Weighted clusters for the spin-1/2 Heisenberg model on the star lattice, J = (1, 1)

Spins 1/2 sit on the infinite star lattice (3.12²). Its 2D cell has six sites (A1 to A6), and A6(0,−1) is A6 shifted by (0,−1) cells. Each cell's nine bonds form two symmetry classes:
class 1, J₁ = 1: A1–A2, A1–A3, A2–A3, A4–A5, A4–A6, A5–A6 (making triangles)
class 2, J₂ = 1: A1–A6(0,−1), A2–A4, A3–A5(−1,0) (making dimers)
H = Σ J Sᵢ·Sⱼ counts each bond once, with ħ = 1. Bound the ground-state energy per site, e.

Bounds are rounded outwards (lower ones down, upper ones up), and a tiny safety margin can shift even round values. Unless stated otherwise, gaps and percentages come from the printed numbers.

Let c₁, c₂ be the means of ⟨S·S⟩ over each class. Then e = c₁ + 0.5 c₂. Adding angular momenta shows 2c₁ + c₂ ≥ −5/4 on a three-arm star (A1, A2, A3, A6(0,−1)). Multiplying by 0.5 gives e ≥ −0.6250.

Any state bounds e from above. These repeat a unit along the given cell vectors, perhaps with commuting or disjoint gates on top, so that interval arithmetic can evaluate them on the infinite lattice.
optimized unit | repeated by | e ≤
six unentangled spins | (1,0) (0,1) | −0.25 + 10⁻⁶
six spins with 9 commuting gates exp(−iθSᶻSᶻ), one a bond, in local axes | (1,0) (0,1) | −0.4011
two 12-site clusters | (2,−2) (1,1) | −0.3980
two 12-site clusters joined by six 4-site gates | (2,0) (0,2) | −0.4445

For Anderson's cluster bound, spread one cell's total couplings, 6 for c₁ and 3 for c₂, over the matching terms in a cluster, to make an operator W. Averaged over its symmetry copies, ⟨W⟩ = 6e in the ground state, so e ≥ λ/6 for its lowest eigenvalue λ. The weights can be tuned, and other terms added with weights that cancel over equivalent places, since neither changes that average. These are six of 44 clusters tried with tuned weights, each the best trade-off of bound and simplicity in its size range, except V, picked as a weaker contrast:
I, A1 with its three neighbours: A1, A6(0,−1), A2, A3
II, A1 with its three neighbours and four further sites: A1, A6(0,−1), A2, A3, A4(0,−1), A5(0,−1), A4, A5(−1,0)
III, A1 with its three neighbours and six further sites: A1, A6(0,−1), A2, A3, A4, A5(−1,0), A5, A4(−1,0), A6, A6(−1,0)
IV, a class-1 triangle with its three neighbours and six further sites: A1, A2, A3, A4, A5(−1,0), A6(0,−1), A5, A6, A4(−1,0), A4(0,−1), A5(0,−1), A6(−1,0)
V, a dodecagon: A1, A2, A4, A5, A3(1,0), A1(1,0), A6(1,−1), A4(1,−1), A2(1,−1), A3(1,−1), A5(0,−1), A6(0,−1)
VI, A1 with its three neighbours and ten further sites: A1, A6(0,−1), A2, A3, A4(0,−1), A5(0,−1), A4, A5(−1,0), A5, A4(−1,0), A6, A6(−1,0), A2(0,−1), A3(1,−1)

The table has certified lower bounds on e, with the number of free weights in brackets. The gap is from a row's best bound to the best trial state's energy, relative to that energy's magnitude, 0.4445.
cluster | sites | bonds by class | equal weights | tuned weights | added pair terms | added four-site terms | gap | seconds
I | 4 | 3+1 | −0.6251 | −0.5088 (1) | none free | none free | 14% | <0.1
II | 8 | 6+3 | −0.5417 | −0.4831 (4) | −0.4777 (8) | −0.4762 (31) | 7.1% | 0.3
III | 10 | 9+3 | −0.5614 | −0.4765 (5) | −0.4760 (14) | −0.4756 (116) | 7.0% | 1
IV | 12 | 12+3 | −0.5739 | −0.4757 (2) | −0.4757 (3) | −0.4756 (11) | 7.0% | 0.7
V | 12 | 6+6 | −0.7770 | none free | none free | none free | 75% | 0.1
VI | 14 | 12+5 | −0.5365 | −0.4721 (8) | −0.4699 (32) | not run | 5.7% | 4
On VI, tuned weights close 70% of the gap from −0.5365 and added pair terms 2.4%. The 10 sites of III beat the 12 of V by 0.3014.

Number the sites of VI from 1 to 14. Each row's terms share its weight evenly.
for | terms | equal weight | mean in a ground state of that W | tuned weight
c₁ | 1–3, 1–4 | 1 | −0.140 | 2.22
c₁ | 2–5, 2–6 | 1 | −0.140 | 1.06
c₁ | 3–4 | 0.5 | −0.127 | 0.94
c₁ | 5–6 | 0.5 | −0.127 | 0.24
c₁ | 7–9, 8–10 | 1 | 0.000 | 0.66
c₁ | 7–11, 8–12 | 1 | 0.000 | 0.66
c₁ | 9–11, 10–12 | 1 | −0.750 | 0.22
c₂ | 1–2 | 0.6 | −0.645 | 1.15
c₂ | 3–7, 4–8 | 1.2 | −0.697 | 1.73
c₂ | 5–13, 6–14 | 1.2 | −0.697 | 0.12
Equal weights let c₁ be −0.750 on 9–11 but 0.000 on the equivalent 7–11. Tuning gives these two terms the weights 0.11 and 0.33, and both means become −0.180 in a mixture of the tuned W's lowest states. For total Sᶻ = 0, 1, 2, 3, 4, W's lowest levels are −2.8329, −2.8310, −2.8124, −2.7118, −2.4928, and no other sector goes below the least of them. With these rounded weights, interval Cholesky factorization proves W ≥ −2.8329, so e ≥ −0.4722. The table's −0.4721 comes from a separate certificate, with the weights tuned to seven decimals.

That optimum still tells apart operators that the lattice makes equivalent. Added terms equalize the sets (a), (b) and (c) in turn, each the best of up to four tried, using eight of the 24 further free weights.
set | added terms | mean just before its turn | weight
(a) | S·S on 1–13, 1–14 | −0.116 | −0.03
(a) | S·S on 2–7, 2–8 | −0.118 | 0.071
(a) | S·S on 7–8 | −0.111 | 0.055
(a) | S·S on 13–14 | −0.180 | −0.096
(b) | S·S on 1–9, 1–10 | −0.019 | 0.076
(b) | S·S on 3–6, 4–5 | −0.047 | −0.015
(b) | S·S on 3–12, 4–11 | −0.093 | −0.061
(c) | S·S on 2–11, 2–12 | 0.043 | −0.083
(c) | S·S on 3–13, 4–14 | 0.066 | 0.015
(c) | S·S on 5–7, 6–8 | 0.063 | 0.001
(c) | S·S on 7–10, 8–9 | 0.093 | 0.067
The ten earlier weights are now 1.972, 1.214, 0.872, 0.41, 0.659, 0.656, 0.217, 1.175, 1.554, 0.271. With this rounding, W ≥ −2.8235, so e ≥ −0.4706, a gain of 0.0016. With unrounded weights, the three steps bring 40%, 38% and 22% of the gain. The table's −0.4699 comes from a separate certificate, with all 32 free weights tuned to seven decimals.

The best lower bound is the table's entry for VI with added pair terms, whose certificate isn't printed. So −0.4699 ≤ e ≤ −0.4445, which is 0.1945 to 0.2199 below the unentangled state's −0.25. Diagonalizing 18 sites with periods (1,1) (1,−2) gives an uncertified −0.4687.
uncertified mean | optimum of cluster VI | best trial state | difference × coefficient in e
c₁ | −0.1786 | −0.1423 | 0.0363
c₂ | −0.5825 | −0.6047 | −0.0111
The last column adds up to 0.0252, which differs from cluster VI's gap of 0.0254 owing to rounding.

Retuning cluster IV, without added terms, at other values of J₂ gives these bounds, beside its uncertified means:
J₂ | e ≥ | c₁ | c₂
0.25 | −0.2926 | −0.24 | −0.38
0.5 | −0.3450 | −0.23 | −0.46
0.75 | −0.4064 | −0.21 | −0.52
1.25 | −0.5515 | −0.16 | −0.63
1.5 | −0.6319 | −0.14 | −0.66
2 | −0.8017 | −0.11 | −0.70
Used as a trial state at another J₂, the original ground state has energy e + (0.5 c₂)(J₂ − 1), which can't be below that row's bound. Since e ≤ −0.4445, J₂ = 2 gives c₂ ≥ (−0.8017 + 0.4445)/0.5 ≥ −0.715 and J₂ = 0.25 gives c₂ ≤ (−0.2926 + 0.4445)/(−0.375) ≤ −0.405.